Free energy of the spin-½ Heisenberg antiferromagnet on the simple cubic lattice with two types of bond at T = 4

The infinite simple cubic lattice has sites A and B in each cell (x,y,z). With a bare letter meaning cell 0, the bonds of type 1 are the translates of A–A(0,1,0), A–A(0,0,1), A–B, B–B(0,1,0) and B–B(0,0,1); those of type 2 are the translates of A–B(−1,0,0). Each site has Pauli matrices σ = (X, Y, Z), and H is the sum of σᵢ·σⱼ over bonds of type 1 and (1/2) σᵢ·σⱼ over bonds of type 2. Bound f = −T ln tr e^(−H/T) per site.

Bounds are rounded outwards (lower ones down, upper ones up). Gaps and their scale Δ come from the printed numbers, and Δ is rounded up.

Cover the lattice with copies of a tile of N sites. The product of their Gibbs states gives Nf ≤ −T ln tr e^(−H_tile/T) + ⟨cut bonds⟩ (Gibbs–Bogoliubov).

The tile 1 = A, 2 = B has these levels.
total spin 0: −3
total spin 1: 1
The trace is e^(3/4) + 3e^(−1/4) ≈ 4.4534, and the cut bonds average zero, so f ≤ −2.9873.

The tile 1 = A(0,0,−1), 2 = B(0,0,−1), 3 = A, 4 = B, repeated by (1,0,0), (0,1,0) and (0,0,2), has these levels.
total spin 0: −8, 0
total spin 1: −4, 0 (×2)
total spin 2: 4
The trace is e^(2) + 3e^(1) + 7 + 5e^(−1) ≈ 24.383, so f ≤ −3.1938.

The tile 1 = A(0,0,−1), 2 = B(0,0,−1), 3 = A, 4 = B, 5 = A(0,0,1), 6 = B(0,0,1), repeated by (1,0,0), (0,1,0) and (0,0,3), has these levels.
total spin 0: the characteristic polynomial has the factor E³ + 15E² + 27E − 51, and the levels are −12.518, −5, −3.611, −1, 1.128
total spin 1: the characteristic polynomial has the factor E⁴ + 10E³ − 8E² − 138E + 7, and the levels are −9.241, −2 − √17, −5, −4.296, −3, 0.051, 1, −2 + √17, 3.486
total spin 2: −3, 1 (×2), 3, 5
total spin 3: 7
With them unrounded, the trace is e^(3.13) + 3e^(2.31) + 3e^(1.53) + 4e^(5/4) + 3e^(1.07) + … ≈ 132.25, so f ≤ −3.2564.

These are the bounds from the tiles found to keep the most squared coupling, with times that leave out that search.
N | bonds kept | f ≤ | time
2 | 1 of 6 | −2.9873 | <0.01 s
4 | 4 of 12 | −3.1938 | <0.01 s
6 | 7 of 18 | −3.2564 | <0.01 s
8 | 12 of 24 | −3.3962 | 0.01 s
12 | 20 of 36 | −3.4582 | 0.9 s

Now order the sites by z, then y, then x, then letter. Give each a shield, a few earlier sites, and let h be its bonds to earlier sites. By strong subadditivity, f is at least the mean over sites of ⟨h⟩ − T[S(site and shield) − S(shield)]. Each term alone is at least −T ln λmax(R), where R is e^(−h/T) traced over the site.
A has the earlier neighbours B(−1,0,0), A(0,−1,0), A(0,0,−1), and R has eigenvalues 2.051 (×2), 2.371 (×2), 2.834 (×4). Its shield then grows by B(0,−1,0), A(0,1,−1), B(0,0,−1).
B has the earlier neighbours A, B(0,−1,0), B(0,0,−1), and R has eigenvalues 2.227 (×4), 3.208 (×4). Its shield then grows by B(0,1,−1), A(1,−1,0), A(1,0,−1).
So −2 ln(2.834 × 3.208) gives f ≥ −4.42. The Markov entropy decomposition instead minimizes that mean over density matrices that agree wherever their images under H's symmetries overlap, with shields grown to k sites. Its gap to the best tiling's f ≤ −3.4582 is given relative to Δ = 1.26, the most that the best lower bound lets f lie below −T ln 2.
k | unknown averages | f ≥ | gap/Δ | time
3 | 12 | −4.3967 | 74% | 0.1 s
4 | 43 | −4.1633 | 56% | 0.4 s
5 | 176 | −4.0848 | 50% | 3 s
6 | 559 | −4.0284 | 45% | 18 s

These are some uncertified averages in the density matrices that attain those bounds, with a dash where none of them holds the sites.
average | k = 3 | k = 4 | k = 6
⟨XX⟩ on A, A(0,1,0) | −0.379 | −0.361 | −0.338
⟨XX⟩ on A, B | −0.383 | −0.362 | −0.334
⟨XX⟩ on A, B(−1,0,0) | −0.305 | −0.308 | −0.234
⟨ZZ⟩ on A, B(0,−1,0) | 0.333 | 0.242 | 0.211
⟨ZZ⟩ on B(−1,0,0), A(0,−1,0) | 0.323 | 0.308 | 0.191
⟨ZZ⟩ on B(−1,0,0), B(0,−1,0) | – | −0.519 | −0.309
⟨ZZ⟩ on A(0,−1,0), A(0,0,−1) | 0.333 | 0.259 | 0.213
⟨ZZ⟩ on A(0,0,−1), B(0,−1,0) | – | −0.424 | −0.301
⟨ZZ⟩ on B(0,−1,0), B(0,1,−1) | – | −0.434 | −0.314

With translations as the only lattice symmetry, k = 5 gives −4.1479. For comparison, the high-temperature series −T ln 2 − (63/16)T⁻¹ − (41/16)T⁻² + (657/128)T⁻³ is no bound. It is set beside the bounds on f here.
T | k = 5 ≥ | tiles ≤ | series
16 | −11.352 | −11.252 | −11.345
8 | −6.115 | −5.879 | −6.067
4 | −4.085 | −3.458 | −3.837
2 | −3.865 | −2.663 | −3.354
1 | −4.087 | −2.527 | −2.060